Density-matrix conditions for the anion of 1H-azepine in the Hubbard model

The neutral parent is C₆H₇N, with the SMILES C1=CC=CNC=C1. Its seven heavy atoms, numbered in that order, have one π orbital each, and the seven bonds are 1–2–…–7 and 1–7. The Hamiltonian is H = −t Σ hᵢⱼ + Σ εᵢnᵢ + U Σ nᵢ↑nᵢ↓, where hᵢⱼ = Σσ (c†ᵢσ cⱼσ + h.c.) hops along a bond. Here t = 1 and U = 2, so energies are in units of t. The site energy εᵢ is −2.5 on nitrogen 5, and 0 elsewhere.

We bound E₀, the lowest energy of this finite lattice model with nine π electrons and any spin, by minimizing ⟨H⟩ under conditions that every two-electron density matrix obeys. The dual solutions are verified in interval arithmetic.

Bounds are rounded outwards (lower ones down, upper ones up). Gaps, gains and their percentages come from the printed numbers.

The Hückel levels are −3.204, −1.690, −1.247, −0.063, 0.445, 1.457 and 1.802, so nine free electrons leave an open shell, with one in the orbital at 0.445. The best determinant found gives E₀ ≤ −6.1268 and a Lanczos vector of spin 1/2 over 735 determinants gives E₀ ≤ −6.4534, a correlation energy of 0.3266.

Averaged over spin rotations and the symmetry (1↔2, 3↔7, 4↔6), the one- and two-electron density matrices have 353 distinct entries, which fix ⟨H⟩ and are tied by ⟨Σnᵢ⟩ = 9 and ⟨c†c(Σnᵢ − 9)⟩ = 0. Condition D asks for ⟨A†A⟩ ≥ 0 for every combination A of products cc, which gives blocks of 28 singlet and 21 triplet pairs. Alone, it lets all 36 electron pairs take the ground state of two electrons with the one-body terms divided by 8. That energy is at least −0.6317 for a singlet and −0.6118 for a triplet, so E₀ ≥ 36×(−0.6317) = −22.7412. This puts 6.63 electrons in one orbital.

Q does the same for c†c†, and G for c†c less a constant, with 49 charge and 49 spin operators. T1 and T2 ask for ⟨A†A + AA†⟩ ≥ 0 with A made of ccc or of c†cc, in which three-electron terms cancel; T2 has 343 spin-½ and 147 spin-3/2 operators. Symmetry splits the blocks further.

conditions | largest block | seconds | E₀ ≥ | gap/correlation energy
DQ | 16 | 0.2 | −6.948 | 151%
DG | 25 | 0.6 | −6.722 | 82%
DQG | 25 | 0.8 | −6.5572 | 32%
DQG + T1 | 56 | 1.5 | −6.4983 | 14%
DQG + T2 terms within a bond | 25 | 0.8 | −6.5572 | 32%
DQG + T2 terms on any two atoms | 67 | 1.2 | −6.5366 | 25%
DQG + T1 + T2 | 172 | 12 | −6.4673 | 4.3%
DQG at Sᶻ = ½, without the spin average | 49 | 6.1 | −6.4863 | 10%

The optima found violate the missing conditions by these lowest eigenvalues, for A with a unit vector of coefficients over distinct products of spin orbitals.

optimum | Q (singlet, triplet) | G (charge, spin) | T1 (spin ½, 3/2) | T2 (spin ½, 3/2)
D | −3.4, −3.4 | −13, −23 | −3.5, −3.5 | −23, −23
DQ | imposed | −0.087, −0.14 | −0.064, −0.035 | −0.17, −0.16
DG | −0.15, −0.019 | imposed | −0.14, −0.019 | −0.20, −0.033
DQG | imposed | imposed | −0.017, −0.011 | −0.026, −0.016
DQG + T1 | imposed | imposed | imposed | −0.010, −0.0082

A most violated T2 operator at the DQG optimum has 2%, 63% and 35% of its weight on one, two and three atoms. Of the 0.0899 that T1 and T2 gain together, T1 alone brings 66% and T2 within bonds 0%. Taking one block out of DQG lowers its unrounded bound by 0.114 for G's spin block, 0.111 for Q's singlets, 0.035 for D's singlets, 0.018 for G's charge block and 0.007 for Q's triplets, and by under 0.001 for D's triplets. Some of the uncertified optimal moments compare with the symmetry-averaged trial state's as follows.

moment | DQ | DQG | all five | trial state
⟨n₁⟩ | 1.210 | 1.220 | 1.226 | 1.226
⟨n₃⟩ | 1.195 | 1.200 | 1.200 | 1.201
⟨n₄⟩ | 1.169 | 1.157 | 1.151 | 1.149
⟨n₅⟩ | 1.851 | 1.846 | 1.846 | 1.848
⟨n₁↑n₁↓⟩ | 0.249 | 0.297 | 0.317 | 0.320
⟨n₃↑n₃↓⟩ | 0.246 | 0.290 | 0.300 | 0.303
⟨n₄↑n₄↓⟩ | 0.218 | 0.234 | 0.241 | 0.242
⟨n₅↑n₅↓⟩ | 0.852 | 0.849 | 0.849 | 0.851
⟨h₁₂⟩ | 1.194 | 1.195 | 1.231 | 1.240
⟨h₁₇⟩ | 0.963 | 0.998 | 0.985 | 0.981
⟨h₃₄⟩ | 1.362 | 1.335 | 1.365 | 1.375
⟨h₄₅⟩ | 0.514 | 0.531 | 0.527 | 0.522
⟨S₁·S₂⟩ | −0.321 | −0.201 | −0.195 | −0.194
⟨S₁·S₇⟩ | −0.228 | −0.151 | −0.126 | −0.121
⟨S₃·S₄⟩ | −0.430 | −0.295 | −0.285 | −0.286
⟨S₄·S₅⟩ | −0.027 | −0.020 | −0.022 | −0.021
natural occupation 4 | 1.936 | 1.890 | 1.918 | 1.930
natural occupation 5 | 1.067 | 1.070 | 1.034 | 1.018
natural occupation 6 | 0.064 | 0.077 | 0.073 | 0.072

As the electron number N varies, the first three rungs give these lower bounds.

N | best determinant | trial spin | E₀ ≤ | DQ | DG | DQG | last gap/correlation energy
6 | −9.385 | 0 | −9.737 | −10.275 | −9.809 | −9.785 | 14%
7 | −8.597 | 1/2 | −8.981 | −9.645 | −9.192 | −9.109 | 33%
8 | −7.683 | 0 | −8.092 | −8.688 | −8.206 | −8.153 | 15%
9 | −6.1268 | 1/2 | −6.4534 | −6.948 | −6.722 | −6.5572 | 32%
10 | −4.253 | 0 | −4.542 | −4.807 | −4.771 | −4.561 | 6.6%